Ground-state energy in 4 dimensions of matter with the softened repulsion 1/(r² + 0.25)^(5/2)

Identical classical particles lie in 4 dimensions at mean density 1, with the pair energy v(r) = 1/(r² + 0.25)^(5/2). Bound e₀, the infimum of the energy per particle e over all periodic configurations, with any cell and any number of particles in it.

Bounds are rounded outwards (lower ones down, upper ones up). Gaps come from the printed bounds.

The potential is a mixture of Gaussians, v = ∫ exp(−τr²) dμ with dμ = τ^(3/2) exp(−0.25τ) dτ/Γ(5/2). Each is positive and has a positive transform, so it contributes at least the larger of 0 and [(π/τ)² − 1]/2. So split v at τ = π into the narrow part s and the wide part w, with ŵ(k) = ∫₀^π (π/τ)² exp(−π²k²/τ) dμ. Poisson summation gives
e = b + ½ Σ n s(r) + ½ Σ m ŵ(k),
where n is the mean number of partners at distance r, m ≥ 0 is the Bragg intensity at |k| > 0 (1 for each reciprocal vector of a lattice), and transforms use exp(−2πik·x). Both sums are nonnegative, as in Onsager's argument, so e₀ ≥ b = [ŵ(0) − w(0)]/2 ≈ (20.78956 − 3.04774)/2, which rounds down to 8.87091.

Crystals, with both sums taken over all shells and their tails bounded:
crystal | first two r (n) | ½ Σ n s | first two k (m) | ½ Σ m ŵ | e, at most
D₄ | 1.189 (24), 1.682 (24) | 0.21378 | 1.189 (24), 1.682 (24) | 0.16580 | 9.2505
A₄ | 1.156 (20), 1.636 (30) | 0.24186 | 1.094 (10), 1.34 (20) | 0.19142 | 9.3042
A₄* | 1.094 (10), 1.34 (20) | 0.25218 | 1.156 (20), 1.636 (30) | 0.18560 | 9.3087
ℤ⁴ | 1 (8), 1.414 (24) | 0.4008 | 1 (8), 1.414 (24) | 0.2909 | 9.5627

The sums can't both be small. For any radial Schwartz function g, Σ n g(r) − Σ m ĝ(k) = ĝ(0) − g(0), so g ≤ s and ĝ ≥ −ŵ give Cohn and Kumar's bound e₀ ≥ b + [ĝ(0) − g(0)]/2. One shell, the same in r and k, satisfies this identity for every cubic in x = πr² times e⁻ˣ if x² − 6x + 6 = 0 and n = m = eˣ/(x − 1). The larger root is x = 4.732, so r = 1.2273 and n = 30.42. A cubic can thus gain at most (30.42/2)(0.01240 + 0.009730), which rounds up to 0.337. With x = πr² and y = πk², the transform takes x, x², x³ times e⁻ˣ to 2 − y, 6 − 6y + y², 24 − 36y + 12y² − y³ times e⁻ʸ. So
g = (−0.108 + 0.129x + 0.224x² − 0.0389x³) e⁻ˣ has
ĝ = (0.5604 − 0.0726y − 0.2428y² + 0.0389y³) e⁻ʸ.
Interval arithmetic proves both inequalities for this pair, which gains 0.3342: e₀ ≥ 9.205.

Optimized polynomials, verified in the same way. Gaps are relative to the correlation energy, 3.909, by which the upper bound undercuts the 13.159 of uncorrelated particles. The shells (uncertified) are the first with a weight over 0.001 in the relaxed optimum, the cheapest n, m ≥ 0 that obey Poisson's formula to that degree. No configuration need have them.
degree | r (n) | k (m) | lower bound | gap | seconds
3 | 1.227 (30.4) | 1.227 (30.4) | 9.2075 | 1.1% | 0.1
7 | 1.207 (26.9), 1.938 (101) | 1.207 (26.9), 1.938 (101) | 9.2318 | 0.48% | 0.2
11 | 1.204 (26.5), 1.904 (83.1) | 1.204 (26.5), 1.904 (83.1) | 9.2341 | 0.42% | 0.2
19 | 1.204 (26.4), 1.891 (76.1) | 1.204 (26.4), 1.891 (76.1) | 9.2349 | 0.40% | 0.3
31 | 1.204 (26.4), 1.89 (75.7) | 1.204 (26.4), 1.89 (75.7) | 9.2349 | 0.40% | 0.5
So 9.2349 ≤ e₀ ≤ 9.2505.

On the D₄ crystal, the slack n (s − g)/2 or m (ŵ + ĝ)/2 of the last g is shared as 4.9% at r = 1.189, 39.0% at r = 1.682, 6.7% at r = 2.06, 4.3% at k = 1.189, 37.7% at k = 1.682, 6.6% at k = 2.06 and 0.8% farther out.

With the g of degree 31, Σ n (s − g) is at most twice the gap of 0.0156 in any configuration at least as good as the best crystal here. For r ≤ 0.95, s − g ≥ 0.068, so a particle averages at most 0.46 partners there, where an ideal gas has 4.0.